Four protons and six neutrons in the 0f7/2 shell with pairing and a quadrupole force: bounds on the lowest T = 1 level

Four protons and six neutrons occupy one j = 7/2 orbit, a finite basis of 16 states, as in the simplest model of ⁵⁰Cr on a ⁴⁰Ca core. In MeV,
H = −2 n₀ − 0.81 n₁ − 0.47 n₂ − 0.05 n₃ + 0.33 n₄ + 0.52 n₅ + 0.33 n₆ − 0.47 n₇,
where n_J counts the pairs of angular momentum J = 0, …, 7 (isospin 1 for even J, 0 for odd). The pair energies are those of a quadrupole–quadrupole attraction, rounded, with a further 1 MeV of attraction for J = 0. Bound E, the lowest of the 124 levels with isospin T = 1 and any total spin I.

Bounds are rounded outwards (lower ones down, upper ones up), and the certificate's collected terms down. Gaps and percentages come from the printed numbers.

⟨H⟩ depends only on the mean n_J ≥ 0, so minimizing it under any conditions that every state obeys bounds E from below. There are 10·9/2 = 45 pairs, so E ≥ 45·(−2) = −90. Written as a sum over pairs, T² fixes Y = n₀ + n₂ + n₄ + n₆ at T(T + 1)/2 + 3·10·8/8 = 31. These sum rules give −73.34, at n₀ = 31 and n₁ = 14.

The square of the rank-k multipole operator (k = 1, …, 7) can't be negative. Recoupled into pairs, it is G_k = 10 + 2 Σ R_k(J) n_J ≥ 0, with R_k(J) = −8(−1)^J{7/2 7/2 J; 7/2 7/2 k} (a 6j symbol). The isovector one (k ≥ 1) is G′_k = 30 + 2 (Σ_(J even) − 3 Σ_(J odd)) R_k(J) n_J ≥ 0. The six holes form pairs too. In a channel of w = 2J + 1 (singlet) or 3(2J + 1) (triplet) states, reordering the operators counts h_J = n_J + w(1 − 2·10/16) ≥ 0 of them, so n₀ ≥ 3/4, n₁ ≥ 3/4, n₂ ≥ 15/4, n₃ ≥ 7/4, n₄ ≥ 27/4, n₅ ≥ 11/4, n₆ ≥ 39/4 and n₇ ≥ 15/4. The SO(5) quasi-spin Casimir gives n₀ = [(10 − v)(12 − v)/4 + t(t + 1) − 2]/8 at seniority v and reduced isospin t. State counting allows (v, t) = (0, 0), (2, 1), (4, 2), (4, 1), (4, 0) and (6, 1), with n₀ = 7/2, 5/2, 2, 3/2, 5/4 and 3/4, so n₀ ≤ 7/2.

Of these 23 inequalities the minimum violates 13. Each step imposes the violated one that raises the bound most. Only the closest runners-up are named, and bounds come from the unrounded minima.
1. G′₇ = 30 − (12870 n₀ + 30030 n₁ + 6006 n₂ + 8190 n₃ + 910 n₄ + 630 n₅ + 30 n₆ + 6 n₇)/6435 is −292/3 there. Imposing G′₇ ≥ 0 gives E ≥ −31.20, at n₀ ≈ 14.96, n₆ ≈ 16.04 and n₇ = 14. In its place, n₀ ≤ 7/2 would give −31.27, G₃ (which was −69) would give −31.59 and G₇ (which was −30) would give −38.05.
2. G₇ = 10 − (12870 n₀ − 10010 n₁ + 6006 n₂ − 2730 n₃ + 910 n₄ − 210 n₅ + 30 n₆ − 2 n₇)/6435 is −20.0 there. Imposing G₇ ≥ 0 gives E ≥ −14.79, at n₀ ≈ 7.45, n₁ ≈ 3.21, n₆ ≈ 23.55 and n₇ ≈ 10.79. In its place, G′₁ (which was −55) would give −20.89, n₀ ≤ 7/2 would give −24.20 and n₁ ≥ 3/4 would give −27.37.
3. G′₂ = 30 + (210 n₀ − 510 n₁ + 98 n₂ − 30 n₃ − 70 n₄ + 330 n₅ − 70 n₆ − 294 n₇)/105 is −16.6 there. Imposing G′₂ ≥ 0 gives E ≥ −12.03, at n₀ ≈ 7.45, n₁ ≈ 3.15, n₅ ≈ 2.78, n₆ ≈ 23.55 and n₇ ≈ 8.07. In its place, n₅ ≥ 11/4 would give −12.05.
4. G₃ = 10 − (462 n₀ + 286 n₁ + 22 n₂ − 186 n₃ − 202 n₄ + 6 n₅ + 238 n₆ − 98 n₇)/231 is −29.7 there. Imposing G₃ ≥ 0 gives E ≥ −9.76, at n₀ ≈ 6.63, n₁ ≈ 1.55, n₃ ≈ 6.11, n₄ ≈ 11.90, n₆ ≈ 12.47 and n₇ ≈ 6.34. In its place, n₀ ≤ 7/2 would give −10.12.
5. G₁ = 10 − (126 n₀ + 118 n₁ + 102 n₂ + 78 n₃ + 46 n₄ + 6 n₅ − 42 n₆ − 98 n₇)/63 is −4.24 there. Imposing G₁ ≥ 0 gives E ≥ −8.61, at n₀ = 497/80, n₁ ≈ 2.87, n₄ ≈ 14.83, n₅ ≈ 3.23, n₆ ≈ 9.96 and n₇ ≈ 7.90. In its place, n₀ ≤ 7/2 would give −8.99.
6. G₅ = 10 − (6006 n₀ + 286 n₁ − 3146 n₂ + 78 n₃ + 2678 n₄ − 2178 n₅ + 742 n₆ − 98 n₇)/3003 is −15.8 there. Imposing G₅ ≥ 0 gives E ≥ −7.97, at n₀ = 7/2, n₁ ≈ 2.84, n₂ = 155/24, n₄ ≈ 10.13, n₅ = 27/10, n₆ ≈ 10.91 and n₇ = 203/24. In its place, n₀ ≤ 7/2 would give −7.97.
7. Imposing n₅ ≥ 11/4 gives E ≥ −7.90, at n₀ = 7/2, n₁ = 181/64, n₂ ≈ 6.44, n₄ = 649/64, n₅ = 11/4, n₆ ≈ 10.92 and n₇ = 539/64. In its place, G′₁ (which was −10) would give −7.97.
8. G′₁ = 30 − (126 n₀ − 354 n₁ + 102 n₂ − 234 n₃ + 46 n₄ − 18 n₅ − 42 n₆ + 294 n₇)/63 is −10.2 there. Imposing G′₁ ≥ 0 gives E ≥ −6.30, at n₀ = 7/2, n₁ = 15/8, n₂ = 374/63, n₃ = 183/88, n₄ ≈ 9.14, n₅ = 11/4, n₆ ≈ 12.43 and n₇ = 321/44. In its place, n₃ ≥ 7/4 would give −6.55.
Now all 23 hold, and G′₇ and G′₂ are no longer tight. For a certificate, subtract the conditions with rounded multipliers, collect terms, and give all 45 pairs the lowest coefficient:
H ≥ H − 0.1095 G₇ − 0.4519 G₃ − 0.3968 G₁ − 0.112 G₅ − 0.9894 h₅ − 0.1571 G′₁ − 1.004 (Y − 31)
≥ 18.4298 − 0.5494 n₀ − 0.5498 n₁ − 0.5494 n₂ − 0.5497 n₃ − 0.5494 n₄ − 0.5496 n₅ − 0.5495 n₆ − 0.5496 n₇
≥ 18.4298 − 45·0.5498 ≥ −6.32. The unrounded certificate, which isn't printed, proves the stronger −6.30.
Leaving out one group at a time, the linear program falls to −9.61 without the odd-rank G_k, to −7.97 without the hole pairs and to −6.55 without the G′_k, and can spare seniority or the even-rank G_k.

Trial states in this sector bound E from above. The one of seniority 0, with n_J ≈ 3.50, 1.17, 5.09, 2.72, 9.17, 4.28, 13.24, 5.83, gives E ≤ −3.59. The best T = 1 vector in 166 determinants (20 ms), with n_J ≈ 3.08, 1.52, 6.01, 2.64, 8.91, 3.29, 12.99, 6.55, gives E ≤ −4.49. The best vector's excess of 1.83 MeV over −6.32 comes from the certificate's terms (multiplier times value in the unrounded state), led by 0.1571·5.02 for G′₁ (43%), 0.9894·0.538 for h₅ (29%), 0.4519·0.608 for G₃ (15%), 0.112·1.36 for G₅ (8%) and 0.1095·0.502 for G₇ (3%). The other 2% is rounding and smaller terms.

For O of the form a†a†a† (T1) or a†a†a (T2), the three-body terms of O†O + OO† ≥ 0 cancel, which leaves 37 matrix conditions on the n_J, of size ≤ 8. Step 8 violates twelve, above all T2 at rank 9/2 and isospin 1/2. That one implies −75 n₀ + 154 n₁ − 29 n₂ + 120 n₃ − 13 n₄ + 67 n₅ + 19 n₆ − 68 n₇ ≥ 0, where step 8 has −91, and this cut alone gives −5.68. With all 37, a minimum (uncertified) has n_J ≈ 2.96, 1.63, 6.35, 2.60, 8.73, 3.04, 12.97, 6.74.
conditions | E ≥ | gap | time
sum rules | −73.34 | 1127% | <1 ms
linear program | −6.30 | 30% | 2 ms
+ T1 | −6.30 | 30% | 20 ms
+ T2 | −4.78 | 4.7% | 40 ms
Gaps to the upper bound are shares of the 6.11 MeV of binding below 1.62, the mean energy of all T = 1 states. So −4.78 ≤ E ≤ −4.49 MeV, with the lower bound from the T2 row, whose own certificate isn't printed.

Adding ⟨H⟩ ≤ −4.49 and extremizing each n_J encloses its mean in the true lowest state.
J | linear program | + T1, T2
0 | 1.20 to 3.50 | 2.37 to 3.36
1 | 0.80 to 2.82 | 1.29 to 2.00
2 | 5.18 to 10.08 | 5.58 to 7.29
3 | 1.75 to 4.40 | 2.07 to 3.16
4 | 6.75 to 10.98 | 8.35 to 9.29
5 | 2.75 to 4.18 | 2.75 to 3.64
6 | 11.57 to 14.20 | 12.74 to 13.20
7 | 6.03 to 7.66 | 6.37 to 6.93
An average state of this isospin has n₀ = 31/28, so the lowest one has at least 2.1 times as many J = 0 pairs.